Four spin-polarized electrons on Haldane's sphere at 2l = 9 with Coulomb repulsion in graphene's n = 1 level

N = 4 spin-polarized electrons share the 10 orbitals of one Landau level on a sphere, a finite shell with l = 9/2. That is the value 2l = 2 N + 1 of the anti-Pfaffian ν = 1/2 state. With n_m the number of pairs of angular momentum 2l − m (m odd), and Haldane's pseudopotentials V_m as coefficients,
H = 0.6134 n₁ + 0.3892 n₃ + 0.3178 n₅ + 0.2892 n₇ + 0.2792 n₉.
These are the rounded values for 1/r (in units of e²/εℓ) in graphene's n = 1 level (equal parts of n = 0 and n = 1), with r the chord in magnetic lengths ℓ and radius √4. There is no neutralizing background. Bound the ground-state energy E.

Bounds are rounded outwards (lower ones down, upper ones up), and the certificate's constant down. Gaps come from the printed numbers.

The 5 numbers n_m ≥ 0 sum to 6. Spread evenly over the pair states they give 2.6764, the mean energy of all 210 states. The occupations 1000011100 of the L_z orbitals give E ≤ 2.3869. An unrestricted determinant (60 ms) gives E ≤ 2.3335. The best vector in 18 occupation states (10 ms) gives E ≤ 2.1731. Gaps to the best upper bound are given as shares of the 0.5033 gained below that mean.

Minimizing ⟨H⟩ over mean n_m, under conditions that every state obeys, bounds E from below. The rank-k density multipole has the square G_k = 4 + 2 Σ R_k(m) n_m ≥ 0, where the 6j symbol in R_k(m) = 10(−1)^m{9/2 9/2 9−m; 9/2 9/2 k} makes it a polynomial in x = (9 − m)(10 − m)/49.5 − 1: R₁ = x, R₂ = (99 x² + 2 x − 33)/64.
With G₁ alone, the minimum 2.1599 has n₃ = 39/11 and n₅ = 27/11, where R₁ ≈ −0.152, −0.596 and G₁ = 0. Dually, with rounded multipliers, every V_m ≥ 0.4135 + 0.1606 R₁, and Σ R_k n_m ≥ −2, so E ≥ 6·0.4135 − 2·0.1606 ≥ 2.1598.
Each row gives the bound, and the multipole that its minimum violates most, both from unrounded n_m.
conditions | E ≥ | gap | worst multipole | time
G_k, k ≤ 1 | 2.1599 | 2.6% | all ≥ 0 | <1 ms
Onsager's choice, subtracting the potential's own multipole expansion, gives 2.0291 (gap 29%).

A rounded certificate for the full linear program subtracts
0.08 G₁
from H, leaving the constant −0.32000 and pair energies ≥ 0.41315. So E ≥ 6·0.41315 − 0.32000 ≥ 2.1589. The best trial state's excess of 0.0142 over that sits, by unrounded values, in n₇ (50%), n₉ (32%), n₁ (10%) and n₃ (8%). The unrounded certificate, which isn't printed, proves the stronger 2.1599.

For cubic O, O†O + OO† has no three-body part, so it constrains the n_m too. Its positivity for O = a†a†a† (T1: 9 blocks up to 2×2, 20 ms) gives 2.1658 (gap 1.5%). Adding O = a†a†a (T2: 13 blocks up to 5×5, 30 ms) gives 2.1709 (gap 0.44%). In all, 2.1709 ≤ E ≤ 2.1731, with the lower bound from the run with T2, whose own certificate isn't printed.

The mean n_m at each optimum, and the structure factor from all the unrounded n_m (uncertified):
m | x | spread evenly | linear program | + T1, T2 | best trial
1 | 0.45 | 2.27 | 0 | 0.00 | 0.01
3 | −0.15 | 1.73 | 3.55 | 3.95 | 3.95
5 | −0.60 | 1.20 | 2.45 | 1.48 | 1.44
7 | −0.88 | 0.67 | 0 | 0.42 | 0.43
9 | −1.00 | 0.13 | 0 | 0.15 | 0.17
G_k/4 for k = 1, …, 9, linear program: 0, 0.16, 1.83, 1.18, 0.81, 0.72, 0.17, 0.31, 0.83.
+ T1, T2: 0.00, 0.27, 1.52, 1.53, 0.76, 0.42, 0.27, 0.54, 0.70.
Best trial: 0.00, 0.28, 1.50, 1.55, 0.75, 0.42, 0.26, 0.56, 0.69.

Adding ⟨H⟩ ≤ 2.1732 (just above the upper bound) and extremizing each quantity proves that every ground state has ⟨n₁⟩ ≤ 0.04, 3.79 ≤ ⟨n₃⟩ ≤ 4.03, 5.71 ≤ ⟨G₄⟩ ≤ 6.46 and G₁ ≤ 0.0205. As L(L + 1) = 24.75 G₁, its angular momentum is L = 0, out of a possible 12.